One electron in BeH₆⁹⁺, with neighbouring nuclei 0.5 bohr apart

Nuclei of charges 4, 1, 1, 1, 1, 1 and 1 are fixed with the last six 0.5 bohr from the first, along ±x, ±y and ±z. In atomic units and in the continuum, an electron has h = −∇²/2 − Σ Zₖ/rₖ. Bound its lowest level E.

Final and intermediate bounds are rounded outwards (lower ones down, upper ones up), with their coefficients and those of P rounded in the safe direction and distances between nuclei down. Gaps come from the printed bounds.

1. The united atom. With kinetic shares 2/5, 1/10, 1/10, 1/10, 1/10, 1/10, 1/10, h is an average of atoms of charge 10, so E ≥ −10²/2 = −50.

2. One function on each nucleus. With K = (κ² − ∇²)/2, each 1/rₖ is K/κ on e^(−κrₖ) and at most K/(2κ) on its K-orthogonal complement (Coulomb Sturmians). In K's inner product their normalized overlap is S = (1 + κd)e^(−κd) at distance d. So h's nth level is at least −κ²/2 if Σ Zₖ + λₙ ≤ 2κ, where λₙ is the nth largest eigenvalue of SₖₗZₗ.
At κ = 7.08, S is at most 0.1318 (d = 0.5), 0.0403 (d = 0.5√2) and 0.0069 (d = 1), and λ₁ is at most the largest row sum with the weights 1, 0.18, 0.18, 0.18, 0.18, 0.18, 0.18:
nucleus 1: 4 + 1.08·0.1318 ≤ 4.143
nuclei 2, 3, 4, 5, 6 and 7: 1 + (4·0.1318 + 0.72·0.0403 + 0.18·0.0069)/0.18 ≤ 4.097
As 10 + 4.143 ≤ 2·7.08, E ≥ −7.08²/2 ≥ −25.07.

3. Sharing between pairs of nuclei. Take a charge 2/3 from each end of 1–2, 1–3, 1–4, 1–5, 1–6, 1–7 and a charge 1/3 from each end of 2–3, 4–5, 6–7, and share the kinetic energy in proportion to charge. That makes h an average of diatomics h′ with charges 5 and 5. Let R be a diatomic's length, and r₁ and r₂ the distances to its ends. Put ξ = (r₁ + r₂)/R, η = (r₂ − r₁)/R, x = η² and ψ = (ξ + c)^σ·e^(−pξ)P(x), with σ = 10R/(2p) − 1. Then h′ψ/ψ + 2p²/R² = (GP/P − f)/(2r₁r₂), where y = 1/(ξ + c),
f = σ[2pc + σ + 1 − 2(p(c² − 1) + cσ)y + (σ − 1)(c² − 1)y²] and GP = (1 − x)(p²P − 2P′ − 4xP″) + 4xP′.
By Barta's inequality, P > 0 and GP ≥ P·max f prove that h′ is at least −2p²/R². P comes from the power series, and a polynomial is nonnegative on [0, 1] if its coefficients' running sums are.
R = 0.5, p = 1.77: σ = 5/3.54 − 1 ≈ 0.41243, and c = 0.9 gives f ≤ 1.897 − 0.028y + 0.047y² ≤ 1.897 for 0 < y ≤ 1/1.9. P = 1 + 0.617x + 0.111x² has GP − 1.897P = 0.0019 − 0.0003497x + 0.4241856x² − 0.3477519x³, with running sums 0.0019, 0.0015503, 0.4257359, 0.077984. So h′ ≥ −2·1.77²/0.5² ≥ −25.07.
R = 1, p = 3.02: σ = 10/6.04 − 1 ≈ 0.65563, and c = 0.9 gives f ≤ 4.650 − 0.021y + 0.043y² ≤ 4.651 for 0 < y ≤ 1/1.9. P = 1 + 2.234x + 1.189x² + 0.29x³ has GP − 4.651P = 0.0014 + 0.0002396x + 0.019143x² + 2.6319704x³ − 2.644916x⁴, with running sums 0.0014, 0.0016396, 0.0207826, 2.652753, 0.007837. So h′ ≥ −2·3.02²/1² ≥ −18.25.
Hence E ≥ −0.8·25.07 − 0.2·18.25 ≥ −23.71.

4. A trial state. Put (2 + s)e^(−s) at nucleus 1, with s = 6r. Its kinetic energy is (7/26)·6², and its potential is 6·v(s), with v = 1/s − (1/s + 33/26 + 7s/13 + s²/13)e^(−2s).
Charge 4 at the centre: v = 19/26.
Charge 6 at distance 0.5: s = 3 and v ≥ 0.32364.
So E ≤ (7/26)·6² − 6·(4·(19/26) + 6·0.32364) ≤ −19.49.

Result: −23.71 ≤ E ≤ −19.49. Relative to the trial state's total binding, 19.49, the gaps are 157% (united atom), 28.6% (Sturmians) and 21.7% (pairs of nuclei). The nuclei repel by 24/0.5 + 12/(0.5√2) + 3 ≥ 67.97, so the total is at least 44.26, above the −8 of separated nuclei.

Second case. Nuclei of charges 4, 1, 1, 1, 1, 1 and 1 are fixed with the last six 0.8 bohr from the first, along ±x, ±y and ±z.

1. The united atom. As in the last case.

2. One function on each nucleus.
At κ = 7.02, S is at most 0.0241 (d = 0.8), 0.0032 (d = 0.8√2) and 0.0002 (d = 1.6), and λ₁ is at most the largest row sum with the weights 1, 0.032, 0.032, 0.032, 0.032, 0.032, 0.032:
nucleus 1: 4 + 0.192·0.0241 ≤ 4.005
nuclei 2, 3, 4, 5, 6 and 7: 1 + (4·0.0241 + 0.128·0.0032 + 0.032·0.0002)/0.032 ≤ 4.026
As 10 + 4.026 ≤ 2·7.02, E ≥ −7.02²/2 ≥ −24.65.

3. A ball around each nucleus. For any vector field F, −∇² ≥ div F − F². Take F outward, of size Z(1 − x²) with x = r/a, in disjoint balls of radius a, and zero outside. In a ball that leaves the potential −W, with W ≤ Z²(1 − x²)²/2 + 2Zx/a + Σ Zₖ/(dₖ − ax), summed over the other nuclei at distances dₖ. That sum is convex, so it lies below its chord. The resulting quartic is convex for x ≥ 0.6, and below that x² − x⁴/2 ≥ 0.82x². Outside the balls the attraction is harmonic, so it peaks on a surface, where it's below W. Hence E ≥ −max W.
Nucleus 1, a = 0.44: the chord runs from 6/0.8 = 7.5 to 6/0.36 ≤ 16.67, so
W ≤ 15.5 + 27.36x − 16x² + 8x⁴ ≤ max(15.5 + 0.6·27.36 − 0.36·13.12, 34.86) = 34.86.
Nuclei 2, 3, 4, 5, 6 and 7, a = 0.36: the chord runs from 4/0.8 + 4/1.131 + 1/1.6 ≤ 9.162 to 4/0.44 + 4/0.771 + 1/1.24 ≤ 15.09, so
W ≤ 9.662 + 11.49x − x² + x⁴/2 ≤ max(9.662 + 0.6·11.49 − 0.36·0.82, 20.652) ≤ 20.66.
So E ≥ −34.86.

4. A trial state. Put e^(−s) at nucleus 1, with s = 4r. Its kinetic energy is (1/2)·4², and its potential is 4·v(s), with v = 1/s − (1/s + 1)e^(−2s).
Charge 4 at the centre: v = 1.
Charge 6 at distance 0.8: s = 3.2 and v ≥ 0.31031.
So E ≤ (1/2)·4² − 4·(4 + 6·0.31031) ≤ −15.44.

Result: −24.65 ≤ E ≤ −15.44. Relative to the trial state's total binding, 15.44, the gaps are 224% (united atom), 59.7% (Sturmians) and 126% (balls). The nuclei repel by 24/0.8 + 12/(0.8√2) + 3/1.6 ≥ 42.48, so the total is at least 17.83, above the −8 of separated nuclei.

Third case. Nuclei of charges 4, 1, 1, 1, 1, 1 and 1 are fixed with the last six 3 bohr from the first, along ±x, ±y and ±z.

1. The united atom. As in the last case.

2. A ball around each nucleus.
Nucleus 1, a = 1.65: the chord runs from 6/3 = 2 to 6/1.35 ≤ 4.445, so
W ≤ 10 + 7.294x − 16x² + 8x⁴ ≤ max(10 + 7.294²/(4·13.12), 9.294) ≤ 11.014.
Nuclei 2, 3, 4, 5, 6 and 7, a = 1.35: the chord runs from 4/3 + 4/4.242 + 1/6 ≤ 2.443 to 4/1.65 + 4/2.892 + 1/4.65 ≤ 4.023, so
W ≤ 2.943 + 3.062x − x² + x⁴/2 ≤ max(2.943 + 0.6·3.062 − 0.36·0.82, 5.505) = 5.505.
So E ≥ −11.014.

3. A trial state. Put e^(−s) at nucleus 1, with s = 4r. Its kinetic energy is (1/2)·4², and its potential is 4·v(s), with v = 1/s − (1/s + 1)e^(−2s).
Charge 4 at the centre: v = 1.
Charge 6 at distance 3: s = 12 and v ≥ 0.083333.
So E ≤ (1/2)·4² − 4·(4 + 6·0.083333) ≤ −9.999.

Result: −11.014 ≤ E ≤ −9.999. Relative to the trial state's total binding, 9.999, the gaps are 400% (united atom) and 10.2% (balls). The nuclei repel by 24/3 + 12/(3√2) + 3/6 ≥ 11.328, so the total is at least 0.314, above the −8 of separated nuclei.